Diamagnetism and the Landau bound combined

(a) A particle in the plane has H = Π² + V, where Π = p − A and ħ = 2m = 1. The field curl A is B = 6r, and V = r² − 2r. Enclose its lowest energy E₀ over all angular momenta.
(b) As in (a), with V = 2r² − 2r.

Bounds are rounded outwards (lower ones down, upper ones up). Gaps and percentages come from the rounded numbers as printed.

(a) As [Π₁, Π₂] = iB, Π² − B is a square. By the diamagnetic inequality also Π² ≥ div W − W² for any radial field W, with div W = W′ + W/r. Mixing them in shares θ and 1 − θ gives H ≥ U = V + θB + (1 − θ)(div W − W²).

θ = 1 has U = r² + 4r, and so E₀ ≥ 0.

θ = 0 with W = r/2 has
  U = r² − 2r + (1 − r²/4) = 3r²/4 − 2r + 1
  U + 1/3 = 3r²/4 − 2r + 4/3 = (3/4)(r − 4/3)² ≥ 0
so E₀ ≥ −1/3 > −0.34.

θ = 2/3 with W = 5r/3 + 2/3 has
  U = r² − 2r + (2/3)·6r + (1/3)(−25r²/9 − 20r/9 + 26/9 + 2/(3r)) = 2r²/27 + 34r/27 + 26/27 + 2/(9r)
  r(U − 2) = 2r³/27 + 34r²/27 − 28r/27 + 2/9 = (98/81)(r − 3/7)² + 2r³/27 + 4r²/81 ≥ 0
so E₀ ≥ 2.

Upper bound. Take A azimuthal, of size 2r². Radial states see the potential 4r⁴ + r² − 2r. The state ψ = e^(−a²r²/2) has ⟨rⁿ⁺²⟩/⟨rⁿ⟩ = (n + 2)/(2a²) and ⟨r⟩ = √π/(2a), and kinetic energy a². So ⟨H⟩ = a² + 8/a⁴ + 1/a² − √π/a, which has a minimum near a = 1.57, and a = 3/2 gives E₀ ≤ 9/4 + 128/81 + 4/9 − 2√π/3 = 1385/324 − 2√π/3 < 3.10.

So 2.00 ≤ E₀ ≤ 3.10, a gap of 29% of ⟨Π²⟩ (3.73). Numerically (uncertified) E₀ ≈ 2.980. On the same scale the lower bounds 0.00, −0.34 and 2.00 miss it by 80%, 89% and 26%, and the upper by 3.2%.

(b) θ = 1 has U = 2r² + 4r, and so E₀ ≥ 0.

θ = 0 with W = r has
  U = 2r² − 2r + (2 − r²) = r² − 2r + 2
  U − 1 = r² − 2r + 1 = (r − 1)² ≥ 0
so E₀ ≥ 1.

θ = 1/2 with W = 2r + 1/4 has
  U = 2r² − 2r + (1/2)·6r + (1/2)(−4r² − r + 63/16 + 1/(4r)) = r/2 + 63/32 + 1/(8r)
  r(U − 79/32) = r²/2 − r/2 + 1/8 = (1/2)(r − 1/2)² ≥ 0
so E₀ ≥ 79/32 > 2.468.

Upper bound. Take A azimuthal, of size 2r². Radial states see the potential 4r⁴ + 2r² − 2r. The state ψ = e^(−a²r²/2) has ⟨rⁿ⁺²⟩/⟨rⁿ⟩ = (n + 2)/(2a²) and ⟨r⟩ = √π/(2a), and kinetic energy a². So ⟨H⟩ = a² + 8/a⁴ + 2/a² − √π/a, which has a minimum near a = 1.61, and a = 5/3 gives E₀ ≤ 25/9 + 648/625 + 18/25 − 3√π/5 < 3.472.

So 2.468 ≤ E₀ ≤ 3.472, a gap of 27% of ⟨Π²⟩ (3.73). Numerically (uncertified) E₀ ≈ 3.3901. On the same scale the lower bounds 0.000, 1.000 and 2.468 miss it by 91%, 64% and 25%, and the upper by 2.2%.